Barta's rule for the t–J model on a square pyramid

The bonds ⟨ij⟩ are 1–2, 1–4, 1–5, 2–3, 2–5, 3–4, 3–5, 4–5. N electrons, at most one to a site, hop with amplitude −t and interact by Σ J(Sᵢ·Sⱼ − nᵢnⱼ/4). Does Barta's rule, that E₀ ≥ min Hψ/ψ for positive ψ, apply to the lowest level E₀ of the sector named? Enclose that level.
  (a) N = 4; t = 3; J = 4 on 1–2, 1–4, 2–3, 3–4 and 6 elsewhere; Sᶻ = 0; even under the site swap (1 2)(3 4), even under the site swap (1 3)(2 4) and even under ↑ ↔ ↓
  (b) N = 4; t = −1 on 1–2, 1–4, 2–3, 3–4 and 1 elsewhere; J = 1; Sᶻ = 0; even under the site swap (1 2)(3 4), even under the site swap (1 3)(2 4) and even under ↑ ↔ ↓
  (c) N = 4; t = −2; J = 1; Sᶻ = 0; even under the site swap (1 2)(3 4), odd under the site swap (1 3)(2 4) and odd under ↑ ↔ ↓

Bounds are rounded outwards (lower ones down, upper ones up). Percentages come from the rounded numbers as printed.

(a) Label an empty site 0, and order the creation operators by site, ↑ before ↓. A symmetry relabels them, and reordering gives a sign. The amplitudes (with their weights) are ψ₁ on ↑↑↓↓0 (2), ψ₂ on ↑↑↓0↓ (8), ψ₃ on ↑↓↑↓0 (2), ψ₄ on ↑↓↑0↓ (8), ψ₅ on ↑↓↓↑0 (2), ψ₆ on ↑↓↓0↑ (8). The weight w counts the configurations that share an amplitude, up to a sign. H is symmetric for the squared norm Σ wψ², and ⟨H⟩ = Σ wψ(Hψ)/Σ wψ². Now
  (Hψ)₁ = −4ψ₁ − 12ψ₂ + 4ψ₃
  (Hψ)₂ = −3ψ₁ − 5ψ₂ + 8ψ₄ + 3ψ₆
  (Hψ)₃ = 4ψ₁ − 8ψ₃ − 12ψ₄ + 4ψ₅
  (Hψ)₄ = 8ψ₂ − 3ψ₃ − 10ψ₄ + 8ψ₆
  (Hψ)₅ = 4ψ₃ − 4ψ₅ − 12ψ₆
  (Hψ)₆ = 3ψ₂ + 8ψ₄ − 3ψ₅ − 5ψ₆
The rule needs every off-diagonal element of H to be negative or zero. Around ψ₄ → ψ₂ → ψ₆ → ψ₄ the elements are 8, 3, 8. An odd number are positive, and changing the signs of amplitudes keeps the elements' product. So they cannot all be made negative, and the rule does not apply.

For an upper bound, ψ = (−5, −4, 10, 8, −5, −4) has Hψ = (108, 87, −216, −174, 108, 87) and ⟨H⟩ = (−1080 − 2784 − 4320 − 11136 − 1080 − 2784)/(50 + 128 + 200 + 512 + 50 + 128) = −1932/89 ≤ −21.7078. Yet (3, 1, 3, 1, 3, 1) goes to (−12, −3, −12, −3, −12, −3), from which the rule would give the false E₀ ≥ −4.

Making every off-diagonal element negative can only lower E₀, as replacing ψ by |ψ| shows, and then the rule holds. That matrix maps (7, 7, 12, 11, 7, 7) to (−160, −165, −284, −258, −160, −165), so E₀ ≥ −71/3 ≥ −23.6667. Completing squares keeps the signs:
  ⟨ψ|H + 22|ψ⟩ = (4/9)(9ψ₁ − 6ψ₂ + 2ψ₃)² + (4/9)(2ψ₃ + 9ψ₅ − 6ψ₆)² + (2/3)(8ψ₂ − 3ψ₃ + 12ψ₄ + 8ψ₆)² + (8/87)(29ψ₂ + 8ψ₃ − 7ψ₆)² + (192/319)(4ψ₃ + 11ψ₆)² + (290/99)ψ₃² ≥ 0,
so E₀ ≥ −22.

Hence −22 ≤ E₀ ≤ −21.7078, a gap of 2.5% of the trial energy's depth below the best unsymmetrized configuration (at −10). Numerically (uncertified) E₀ ≈ −21.7082, so the lower bound has over 99% of the slack.

(b) Now
  (Hψ)₁ = −ψ₁ − 4ψ₂ + ψ₃
  (Hψ)₂ = −ψ₁ − (5/2)ψ₂ + (1/2)ψ₆
  (Hψ)₃ = ψ₁ − 2ψ₃ − 4ψ₄ + ψ₅
  (Hψ)₄ = −ψ₃ − 2ψ₄
  (Hψ)₅ = ψ₃ − ψ₅ − 4ψ₆
  (Hψ)₆ = (1/2)ψ₂ − ψ₅ − (5/2)ψ₆
Around ψ₂ → ψ₁ → ψ₃ → ψ₅ → ψ₆ → ψ₂ the elements are −1, 1, 1, −4, 1/2, so again the rule does not apply.

For an upper bound, ψ = (−5, −2, 10, 4, −5, −2) has Hψ = (23, 9, −46, −18, 23, 9) and ⟨H⟩ = (−230 − 144 − 920 − 576 − 230 − 144)/(50 + 32 + 200 + 128 + 50 + 32) = −187/41 ≤ −4.5609. Yet (2, 1, 3, 2, 2, 2) goes to (−3, −7/2, −10, −7, −7, −13/2), from which the rule would give the false E₀ ≥ −7/2.

With its off-diagonal elements made negative, H maps (7, 4, 11, 4, 7, 4) to (−34, −19, −52, −19, −34, −19), so E₀ ≥ −34/7 ≥ −4.8572. Better,
  ⟨ψ|H + 14/3|ψ⟩ = (1/3)(−3ψ₃ + 8ψ₄)² + (1/21)(6ψ₁ + 7ψ₃ + 6ψ₅)² + (4/39)(−6ψ₁ + 13ψ₂ + 3ψ₆)² + (2/1239)(−18ψ₁ + 59ψ₅ − 84ψ₆)² + (2/2301)(−9ψ₁ + 76ψ₆)² + (4/3)ψ₁² ≥ 0,
so E₀ ≥ −14/3.

Hence −4.6667 ≤ E₀ ≤ −4.5609, a gap of 4.1% of the trial energy's depth below the best unsymmetrized configuration (at −2). Numerically E₀ ≈ −4.5616, so the lower bound has over 99% of the slack.

(c) The amplitudes (with their weights) are ψ₁ on ↑↑↓↓0 (2), ψ₂ on ↑↑↓0↓ (8), ψ₃ on ↑↓↑0↓ (8), ψ₄ on ↑↓↓0↑ (8). Configurations unrelated to these vanish in this sector. Now
  (Hψ)₁ = −ψ₁ + 8ψ₂
  (Hψ)₂ = 2ψ₁ − (7/2)ψ₂ + 2ψ₃ + (1/2)ψ₄
  (Hψ)₃ = 2ψ₂ − 2ψ₃ + 2ψ₄
  (Hψ)₄ = (1/2)ψ₂ + 2ψ₃ + (1/2)ψ₄
Around ψ₃ → ψ₂ → ψ₄ → ψ₃ the elements are 2, 1/2, 2, so again the rule does not apply.

For an upper bound, ψ = (7, −5, 2, 0) has Hψ = (−47, 71/2, −14, 3/2) and ⟨H⟩ = (−658 − 1420 − 224)/(98 + 200 + 32) = −1151/165 ≤ −6.9757. Yet (3, 2, 2, 3) goes to (13, 9/2, 6, 13/2), from which the rule would give the false E₀ ≥ 13/6.

With its off-diagonal elements made negative, H maps (8, 6, 3, 2) to (−56, −44, −22, −8), so E₀ ≥ −22/3 ≥ −7.3334. Better,
  ⟨ψ|H + 7|ψ⟩ = (4/3)(3ψ₁ + 4ψ₂)² + (4/15)(5ψ₂ + 12ψ₃ + 3ψ₄)² + (8/5)(ψ₃ + 4ψ₄)² + 32ψ₄² ≥ 0,
so E₀ ≥ −7.

Hence −7 ≤ E₀ ≤ −6.9757, a gap of 0.49% of the trial energy's depth below the best unsymmetrized configuration (at −2). Numerically E₀ ≈ −6.9877, so the lower bound has 51% of the slack.